Quantum Max Cut on a graph with 11 vertices and 20 edges

On 11 qubits, hᵢⱼ = (1 − SWAPᵢⱼ)/2 projects on a singlet. Bound the top eigenvalue λ of Σ hᵢⱼ over the 20 edges 1–2, 1–4, 1–5, 2–3, 2–5, 3–4, 3–5, 4–5, 5–6, 5–8, 5–10, 5–11, 6–7, 6–9, 7–8, 7–10, 7–11, 8–9, 9–10, 9–11.

Bounds are rounded outwards (lower ones down, upper ones up). Percentages come from the printed bounds, and the share of λ that the cut achieves is rounded down.

Any state's score bounds λ from below. A maximum cut, {1,3,6,8,10,11} | {2,4,5,7,9}, misses 2–5, 4–5, and scores 18/2 as a product state. Singlets on the matching 1–4, 2–3, 5–11, 6–9, 7–8 leave 1/4 on the other edges, and score 5 + 15/4 = 8.75.

From above, a star of d edges has Σh ≤ (d+1)/2, so the positive parts of 2⟨h⟩ − 1 form a fractional matching. Its dual, yᵢ + yⱼ ≥ 1 with y = 1 on {2,4,5,7,9} (0 elsewhere), gives λ ≤ (20 + 5)/2 = 12.5.

Squares of Hermitian operators are nonnegative, and expand by h² = h and {hᵢⱼ, hᵢₖ} = (hᵢⱼ + hᵢₖ − hⱼₖ)/2. Images are under the 384 symmetries generated by (10 11), (8 10), (7 9), (6 8), (2 4) and (1 2)(3 4).
  (7 − 4(h₁,₂ + h₁,₄ + h₁,₅))² = 49 − 24(h₁,₂ + h₁,₄ + h₁,₅) − 8(h₂,₄ + h₂,₅ + h₄,₅), weight 4, 4 images
  (5 − 2(h₅,₆ + h₅,₈ + h₅,₁₀ + h₅,₁₁))² = 25 − 10(h₅,₆ + h₅,₈ + h₅,₁₀ + h₅,₁₁) − 2(h₆,₈ + h₆,₁₀ + h₆,₁₁ + h₈,₁₀ + h₈,₁₁ + h₁₀,₁₁), weight 22
  (5 − 2(h₆,₇ + h₇,₈ + h₇,₁₀ + h₇,₁₁))² = 25 − 10(h₆,₇ + h₇,₈ + h₇,₁₀ + h₇,₁₁) − 2(h₆,₈ + h₆,₁₀ + h₆,₁₁ + h₈,₁₀ + h₈,₁₁ + h₁₀,₁₁), weight 22, 2 images
  (3 − 2(h₁,₂ + h₁,₅ + h₂,₅))² = 9 − 6(h₁,₂ + h₁,₅ + h₂,₅), weight 5, 4 images
The weighted sum is ≥ 0, with constant 4×4×49 + 22×25 + 2×22×25 + 4×5×9 = 2614. Dropping non-edges, each coefficient of −h should reach 220:
  1–2, 1–4, 2–3, 3–4: 2×4×24 + 5×6 = 222
  1–5, 2–5, 3–5, 4–5: 4×24 + 2×4×8 + 2×5×6 = 220
  5–6, 5–8, 5–10, 5–11: 22×10 = 220
  8 edges like 6–7: 22×10 = 220
So λ ≤ 2614/220 < 11.8819.

Diagonalization certifies 11.49999 ≤ λ ≤ 11.50001. Measured from the lower end, the stars are 8.7% off and these squares 3.3%. At level k of a hierarchy, a semidefinite program finds the best sum of squares of degree-k polynomials in Paulis or swaps:
  Pauli level 1 (10 moments): λ ≤ 17.3751, 51% off
  swap level 1 (59 moments): λ ≤ 11.50001, <0.001% off
  Pauli level 2 (59 moments, 0.1 s): λ ≤ 11.50001, <0.001% off
  swap level 1 plus products of two edges (107 moments, 0.3 s): λ ≤ 11.50001, <0.001% off

Total spin 11/2 scores 0. For each lower total spin S, the top eigenvalue, and its bound from swap level 1 with ⟨hS²⟩ = S(S+1)⟨h⟩ imposed:
  S = 9/2, irrep [10,1], dimension 11 − 1 = 10: x/2 ≈ 4.657, where x³ − 16x² + 67x − 44 = 0; bound 4.657
  S = 7/2, irrep [9,2], dimension 55 − 11 = 44: 7.526; bound 7.557
  S = 5/2, irrep [8,3], dimension 165 − 55 = 110: 9.392; bound 9.563
  S = 3/2, irrep [7,4], dimension 330 − 165 = 165: 10.926; bound 11.018
  S = 1/2, irrep [6,5], dimension 462 − 330 = 132: 11.500; bound 11.501
Only S = 1/2 has a bound reaching λ.

By the printed squares alone, the cut achieves 9/11.8819 ≥ 75.7% of λ.